A Delsarte–Yudin test of the axes through an eigenspace embedding of the Hoffman–Singleton graph as a ground state of 1/r on ℝP²⁰

N = 50 undirected axes in ℝ²¹ act as classical particles. Two at an angle θ have the distance r = sin θ. The energy E sums 1/r over all 1225 pairs, and E₀ is its minimum. The candidate is the axes through the vertices of the Hoffman–Singleton graph, which is distance-regular with intersection array {7, 6; 1, 1}, projected on the eigenspace −3 of its adjacency matrix and normalized.

Bounds are rounded outwards (lower ones down, upper ones up). Unlike other decimals, differences from a bound (also as percentages) use its printed value.

A vertex has 7, 42 others at graph distances 1, 2. The eigenvalue equation for the inner products t_i at distance i reads 7t₁ = −3, 1 + 6t₂ = −3t₁, so they are −3/7, 1/21. Their squares sum to 50/21 over all vertices, which confirms the dimension 50/(50/21) = 21. For axes these inner products are squared.

With t = cos²θ, a pair has f(t) = 1/(1 − t)^(1/2). The zonal polynomials of ℝP²⁰ are P₁ = (21t − 1)/20, P₂ = (575t² − 138t + 3)/440, P₃ = (1305t³ − 675t² + 75t − 1)/704, … Decimals are calculated from unrounded values, and then rounded.
t | partners n | f | P₁ | P₂ | P₃
1/441 | 42 | 1.0011357 | −1/21 | 1189/194481 | −0.0011838
9/49 | 7 | 1.1067972 | 1/7 | −177/26411 | −3511/1294139
So E/N = ½ Σ n f = 24.89764. The candidate's structure factors S_k = 1 + Σ n P_k are S₁ = 0, S₂ = 123250/101871, S₃ = 664100/713097, so it's a 1-design. Any configuration's S_k are sums of squares, and for h = Σ c_k P_k,
2E/N = 50c₀ − h(1) + Σ n (f − h) + Σ_(k≥1) c_k S_k.
A bound needs h ≤ f and c₁, c₂, … ≥ 0.

Interpolating f at its own 1/441, 1/441, 9/49, 9/49 gives Newton coefficients 1.0011357, 0.50170551, 0.44515255, 0.44673394, and h = 1.02661 + 0.58714379 P₁ + 0.45311786 P₂ + 0.2409967 P₃. It proves E₀/N ≥ 24.5113, and misses the candidate by (c₂S₂ + c₃S₃)/2 ≈ 0.386.

With S₁ = 0 the 49 partners have the mean t = 29/1029, so Jensen's inequality suggests a tangent nearby. At t = 1/30, f = 1.0170953 and f′ = 0.52608375, so the tangent is h = 1.0246107 + 0.50103215 P₁. The slack f − h = (t − 1/30)² f⁽²⁾(ξ)/2 is nonnegative, like every derivative of f. Hence E₀/N ≥ (50c₀ − h(1))/2 ≈ (50 × 1.0246107 − 1.5256429)/2, and
24.8524 ≤ E₀/N ≤ 24.8977.

These bounds differ by 0.0453, which is 18% of the 0.255 saved over random positions. Of the slack, 17.8% comes from t = 1/441 and 82.2% from t = 9/49. The candidate is not a ground state: numerical descent reaches a verified E/N ≤ 24.8537, which is below the candidate's E/N by 0.0439, or 97% of the gap. So 24.8524 ≤ E₀/N ≤ 24.8537.